Uncertainty principles compared for a Coulomb potential with a 1/r³ core in three dimensions

(a) A particle in three dimensions has H = −∇² + V with V = 4/r³ − 4/r (ħ²/2m = 1). E₀ is its lowest energy with angular momentum ℓ = 2. Find which inequalities for the kinetic energy T bound E₀, and how well.
(b) As in (a), with V = 4/r³ − 12/r.
(c) As in (a), with V = 4/r³ − 36/r.

Bounds are rounded outwards (lower ones down, upper ones up). Gaps and percentages come from the rounded numbers as printed.

(a) Writing ψ = r²Yf(r), with Y a spherical harmonic, makes f a radial function in 7 dimensions, with ∇²f = f″ + 6f′/r and weight r⁶.

The radial field r^q has divergence (q + 6)r^(q − 1), so Cauchy–Schwarz gives 4T⟨r^(2q)⟩ ≥ (q + 6)²⟨r^(q − 1)⟩². The power means ⟨r^k⟩^(1/k) grow with k.

Hardy, q = −1. T ≥ (25/4)⟨1/r²⟩, so H ≥ U = −4/r + 25/(4r²) + 4/r³, and
  r³(U + 528/961) = 528r³/961 − 4r² + 25r/4 + 4 = (r − 31/8)²(528r/961 + 8/31) + 1/8 ≥ 0
gives E₀ ≥ −528/961 > −0.54943.

Coulomb, q = 0. With s = 1/⟨1/r⟩, T ≥ 9/s², while ⟨1/r⟩ = 1/s and ⟨1/r³⟩ ≥ 1/s³. So ⟨H⟩ ≥ F = −4/s + 9/s² + 4/s³, and
  s³(F + 31/75) = 31s³/75 − 4s² + 9s + 4 = (s − 5)²(31s/75 + 2/15) + 2/3 ≥ 0
gives E₀ ≥ −31/75 > −0.41334.

Heisenberg, q = 1. With s = √⟨r²⟩, T ≥ 49/(4s²). But ⟨1/r⟩ ≥ 1/s points the wrong way for −4/r, so the minimum of −4/s + 49/(4s²) + 4/s³, about −0.3109, is not shown to be a bound. Numerically it lies above E₀.

Upper bound. The mean energy of any trial state is at least E₀. Take f = φ = r^(2/3) e^(−2r/3), so that f′/φ = 2/(3r) − 2/3. Averaging over the normalized φ², ⟨rⁿ⁺¹⟩/⟨rⁿ⟩ = (3n + 25)/4, so ⟨1/r³⟩ = 2/209, ⟨1/r²⟩ = 8/209 and ⟨1/r⟩ = 2/11. Then
  kinetic = ⟨4/9 − 8/(9r) + 4/(9r²)⟩ = 4/9 − 16/99 + 32/1881 = 188/627
  potential = ⟨−4/r + 4/r³⟩ = −8/11 + 8/209 = −144/209
and E₀ ≤ 188/627 − 144/209 = −244/627 < −0.38915.

So −0.41334 ≤ E₀ ≤ −0.38915, a gap of 6.2% of the binding energy. Numerically (uncertified) E₀ ≈ −0.389366. On the same scale the lower bounds −0.54943 and −0.41334 miss it by 41% and 6.2%, and the upper by 0.055%.

(b) Hardy, q = −1. T ≥ (25/4)⟨1/r²⟩, so H ≥ U = −12/r + 25/(4r²) + 4/r³, and
  r³(U + 41/10) = 41r³/10 − 12r² + 25r/4 + 4 = (41/10)r(r − 5/3)² + (5/3)(r − 37/24)² + 67/1728 ≥ 0
gives E₀ ≥ −41/10 = −4.1.

Coulomb, q = 0. With s = 1/⟨1/r⟩, T ≥ 9/s², while ⟨1/r⟩ = 1/s and ⟨1/r³⟩ ≥ 1/s³. So ⟨H⟩ ≥ F = −12/s + 9/s² + 4/s³, and
  s³(F + 13/4) = 13s³/4 − 12s² + 9s + 4 = (s − 2)²(13s/4 + 1) ≥ 0
gives E₀ ≥ −13/4 = −3.25.

Heisenberg, q = 1. With s = √⟨r²⟩, T ≥ 49/(4s²). But ⟨1/r⟩ ≥ 1/s points the wrong way for −12/r, so the minimum of −12/s + 49/(4s²) + 4/s³, about −2.585, is not shown to be a bound. Numerically it lies above E₀.

Upper bound. Take f = φ = r^(4/3) e^(−2r), so that f′/φ = 4/(3r) − 2. Averaging over the normalized φ², ⟨rⁿ⁺¹⟩/⟨rⁿ⟩ = (3n + 29)/12, so ⟨1/r³⟩ = 216/1495, ⟨1/r²⟩ = 72/299 and ⟨1/r⟩ = 6/13. Then
  kinetic = ⟨4 − 16/(3r) + 16/(9r²)⟩ = 4 − 32/13 + 128/299 = 588/299
  potential = ⟨−12/r + 4/r³⟩ = −72/13 + 864/1495 = −7416/1495
and E₀ ≤ 588/299 − 7416/1495 = −4476/1495 < −2.9939.

So −3.2500 ≤ E₀ ≤ −2.9939, a gap of 8.5% of the binding energy. Numerically (uncertified) E₀ ≈ −2.99656. On the same scale the lower bounds −4.1000 and −3.2500 miss it by 37% and 8.5%, and the upper by 0.089%.

(c) Hardy, q = −1. T ≥ (25/4)⟨1/r²⟩, so H ≥ U = −36/r + 25/(4r²) + 4/r³, and
  r³(U + 83/3) = 83r³/3 − 36r² + 25r/4 + 4 = (r − 3/4)²(83r/3 + 327/112) + (289/112)(r − 65/68)² ≥ 0
gives E₀ ≥ −83/3 > −27.67.

Coulomb, q = 0. With s = 1/⟨1/r⟩, T ≥ 9/s², while ⟨1/r⟩ = 1/s and ⟨1/r³⟩ ≥ 1/s³. So ⟨H⟩ ≥ F = −36/s + 9/s² + 4/s³, and
  s³(F + 1152/49) = 1152s³/49 − 36s² + 9s + 4 = (s − 7/8)²(1152s/49 + 36/7) + 1/16 ≥ 0
gives E₀ ≥ −1152/49 > −23.52.

Heisenberg, q = 1. With s = √⟨r²⟩, T ≥ 49/(4s²). But ⟨1/r⟩ ≥ 1/s points the wrong way for −36/r, so the minimum of −36/s + 49/(4s²) + 4/s³, about −19.75, is not shown to be a bound. Numerically it lies above E₀.

Upper bound. Take f = φ = r² e^(−5r), so that f′/φ = 2/r − 5. Averaging over the normalized φ², ⟨rⁿ⁺¹⟩/⟨rⁿ⟩ = (n + 11)/10, so ⟨1/r³⟩ = 25/18, ⟨1/r²⟩ = 10/9 and ⟨1/r⟩ = 1. Then
  kinetic = ⟨25 − 20/r + 4/r²⟩ = 25 − 20 + 40/9 = 85/9
  potential = ⟨−36/r + 4/r³⟩ = −36 + 50/9 = −274/9
and E₀ ≤ 85/9 − 274/9 = −21.

So −23.52 ≤ E₀ ≤ −21.00, a gap of 12% of the height above the bottom of the well (20.6). Numerically (uncertified) E₀ ≈ −21.018. On the same scale the lower bounds −27.67 and −23.52 miss it by 32% and 12%, and the upper by 0.087%.